Free energy of the three-state Potts antiferromagnet in a field on the square-kagome lattice

The infinite square-kagome lattice has sites A to F in each cell (x,y). The bonds are A–B, A–C, A–D, A–F(0,−1), B–C(1,0), B–E, B–F(0,−1), C–D, C–E(−1,0), D–E, D–F, E–F and their translates, where a bare letter means cell 0. Each site has a colour a, b or c. δᵢⱼ is 1 for equal colours, uᵢ is 1 for colour a, and both are otherwise 0. The Boltzmann weight has a factor (1/10)^δᵢⱼ for each bond and (3/4)^uᵢ for each site. Z sums these weights on a box of N sites with free boundaries. Bound p = lim (ln Z)/N, which is −βf per site.

Bounds are rounded outwards (lower ones down, upper ones up). Gaps and percentages come from the printed numbers.

Give the states a, b, c independent probabilities (1/96, 1/96, 47/48) on A and E; (31/32, 1/64, 1/64) on B and D; (1/96, 47/48, 1/96) on C and F. By Gibbs–Bogoliubov, p is at least any state's entropy plus its mean log weight, here 0.13071 + 0.04774 ln(1/10) + 0.32986 ln(3/4), so p ≥ −0.0742.

Order the sites by y, then x, then letter, and write the weight as a product of one factor W per site, which depends on that site and on a few earlier ones, its shield. Summing over the last site turns its W into a number R(shield), and so on backwards, so each site multiplies Z by between min R and max R. Moving a positive factor from some sites in one W to their translates in another leaves p unchanged, and can make R more even. Each site is numbered 0, and its shield 1, 2, … is the first k of its list, but always includes those before the semicolon, with which it interacts.
A: F(0,−1); B(−1,0), E(−1,0), F(1,−1), F(−1,0), F(2,−1)
B: A, F(0,−1); F(1,−1), B(−1,0), E(−1,0), F(2,−1)
C: A, E(−1,0), B(−1,0); B, F(1,−1), F(−1,0)
D: C, A; B, F(1,−1), F(−1,0), F(2,−1)
E: D, B; F(1,−1), F(−1,0), F(2,−1), F(−2,0)
F: E, D; F(−1,0), F(1,−1), F(−2,0), B
Shield states are listed up to exchanging b and c.

With nothing moved, only the sites that interact with site 0 matter.
A: W = (1/10)^δ₀₁ · (3/4)^u₀, so R(a) = 3/40 + 2 = 83/40, R(b) = 3/4 + 1/10 + 1 = 37/20.
B: W = (1/10)^(δ₀₁ + δ₀₂) · (3/4)^u₀, so R(aa) = 3/400 + 2 = 803/400, R(ab) = R(ba) = 3/40 + 1/10 + 1 = 47/40, R(bb) = 3/4 + 1/100 + 1 = 44/25, R(bc) = 3/4 + 2×1/10 = 19/20.
C: W = (1/10)^(δ₀₁ + δ₀₂ + δ₀₃) · (3/4)^u₀, so R(aaa) = 0.001 + 2 = 2.001, R(aab) = R(aba) = R(baa) = 0.008 + 0.100 + 1 = 1.108, R(abb) = R(bab) = R(bba) = 0.075 + 0.010 + 1 = 1.085, R(abc) = R(bac) = R(bca) = 0.0750 + 2×0.1000 = 0.2750, R(bbb) = 0.750 + 0.001 + 1 = 1.751, R(bbc) = R(bcb) = R(bcc) = 0.7500 + 0.0100 + 0.1000 = 0.8600.
D: W = (1/10)^(δ₀₁ + δ₀₂) · (3/4)^u₀, so R(aa) = 3/400 + 2 = 803/400, R(ab) = R(ba) = 3/40 + 1/10 + 1 = 47/40, R(bb) = 3/4 + 1/100 + 1 = 44/25, R(bc) = 3/4 + 2×1/10 = 19/20.
E: W = (1/10)^(δ₀₁ + δ₀₂) · (3/4)^u₀, so R(aa) = 3/400 + 2 = 803/400, R(ab) = R(ba) = 3/40 + 1/10 + 1 = 47/40, R(bb) = 3/4 + 1/100 + 1 = 44/25, R(bc) = 3/4 + 2×1/10 = 19/20.
F: W = (1/10)^(δ₀₁ + δ₀₂) · (3/4)^u₀, so R(aa) = 3/400 + 2 = 803/400, R(ab) = R(ba) = 3/40 + 1/10 + 1 = 47/40, R(bb) = 3/4 + 1/100 + 1 = 44/25, R(bc) = 3/4 + 2×1/10 = 19/20.
Hence, rounding outwards, 37/20 × 19/20 × 0.2750 × 19/20 × 19/20 × 19/20 ≤ e^(6p) ≤ 83/40 × 803/400 × 2.001 × 803/400 × 803/400 × 803/400, and −0.147 ≤ p ≤ 0.702.

At k = 1, move factors from 1,2 of B to 0,1 of A; 2,3 of C to 0,2 of E; 1,2 of D to 0,1 of C; 1,2 of F to 0,1 of E; 1 of A to 0 of F; 3 of C to 0 of B and 2 of C to 0 of E.
A: W = (1/10)^δ₀₁ · (3/4)^u₀ · (5/3)^δ₀₁ · (7/8)^u₁, so R(a) = 7/64 + 2×7/8 = 119/64, R(b) = 3/4 + 1/6 + 1 = 23/12.
B: W = (1/10)^(δ₀₁ + δ₀₂) · (3/5)^δ₁₂, so R(aa) = R(bb) = 3/500 + 2×3/5 = 603/500, R(ab) = R(ba) = R(bc) = 2×1/10 + 1 = 6/5.
C: W = (1/10)^(δ₀₁ + δ₀₂ + δ₀₃) · (3/4)^(u₀ + u₂ + u₃) · (2/5)^δ₂₃ · 2^δ₀₁, so R(aaa) = 0.4503, R(aab) = R(aba) = 0.8363, R(abb) = 0.4640, R(abc) = 0.3500, R(baa) = 0.0017 + 0.0450 + 0.2250 = 0.2717, R(bab) = R(bba) = 0.8213, R(bac) = R(bca) = 0.2813, R(bbb) = 0.7008, R(bbc) = R(bcb) = 0.7500 + 0.0200 + 0.1000 = 0.8700, R(bcc) = 0.3840.
D: W = (1/10)^(δ₀₁ + δ₀₂) · (3/4)^u₀ · (1/2)^δ₁₂, so R(aa) = 3/800 + 2×1/2 = 803/800, R(ab) = R(ba) = 3/40 + 1/10 + 1 = 47/40, R(bb) = 3/8 + 1/200 + 1/2 = 22/25, R(bc) = 3/4 + 2×1/10 = 19/20.
E: W = (1/10)^(δ₀₁ + δ₀₂) · (5/2)^δ₀₂ · (5/3)^δ₀₁, so R(aa) = R(bb) = 1/24 + 2 = 49/24, R(ab) = R(ba) = R(bc) = 1/6 + 1/4 + 1 = 17/12.
F: W = (1/10)^(δ₀₁ + δ₀₂) · (3/4)^u₀ · (3/5)^δ₁₂ · (8/7)^u₀, so R(aa) = 0.005 + 2×0.600 = 1.205, R(ab) = R(ba) = 0.086 + 0.100 + 1 = 1.186, R(bb) = 0.514 + 0.006 + 0.600 = 1.120, R(bc) = 0.857 + 2×0.100 = 1.057.
Hence, rounding outwards, 119/64 × 6/5 × 0.2716 × 22/25 × 17/12 × 1.057 ≤ e^(6p) ≤ 23/12 × 603/500 × 0.8700 × 47/40 × 49/24 × 1.206, and −0.038 ≤ p ≤ 0.294.

Next, arbitrary moved factors are optimized for each side separately, the lower one by a local search. The upper bound is then the Markov entropy decomposition, which replaces the entropy per site by that of a site given its shield. Gaps are relative to Δ = p + 0.5323, the gain over uniformly random states, which is 0.717 at the midpoint of the best bounds.
k | shield states | p ≥ | p ≤ | gap/Δ | time
1 | 36 | 0.061 | 0.262 | 28% | 0.4 s
2 | 39 | 0.068 | 0.262 | 27% | 0.3 s
3 | 84 | 0.141 | 0.216 | 10% | 0.5 s
4 | 246 | 0.158 | 0.205 | 6.6% | 1 s
5 | 732 | 0.176 | 0.190 | 2.0% | 4 s
6 | 2,190 | 0.1815 | 0.1871 | 0.78% | 45 s

The Bethe approximation, 0.2917, lies 15% of Δ above the best upper bound. At k = 4, the upper bound is 0.702 with nothing moved, 0.613 with one-site factors, 0.223 with pairs and 0.205 with triples, as with all factors.

The local distribution that attains the k = 6 upper bound has, uncertified, ⟨δᵢⱼ⟩ = 0.071 and ⟨uᵢ⟩ = 0.326, against 0.024 and 0.330 in the product state. With the weight (3/4)^(uᵢ) changed to w^(uᵢ), the bounds on p are these.
w | product state ≥ | k = 4 ≥ | k = 4 ≤
2/5 | −0.279 | −0.038 | 0.005
3/5 | −0.148 | 0.087 | 0.133
2/3 | −0.113 | 0.120 | 0.167
3/4 | −0.075 | 0.158 | 0.205
4/5 | −0.053 | 0.179 | 0.226
5/6 | −0.040 | 0.192 | 0.239
10/11 | −0.011 | 0.221 | 0.268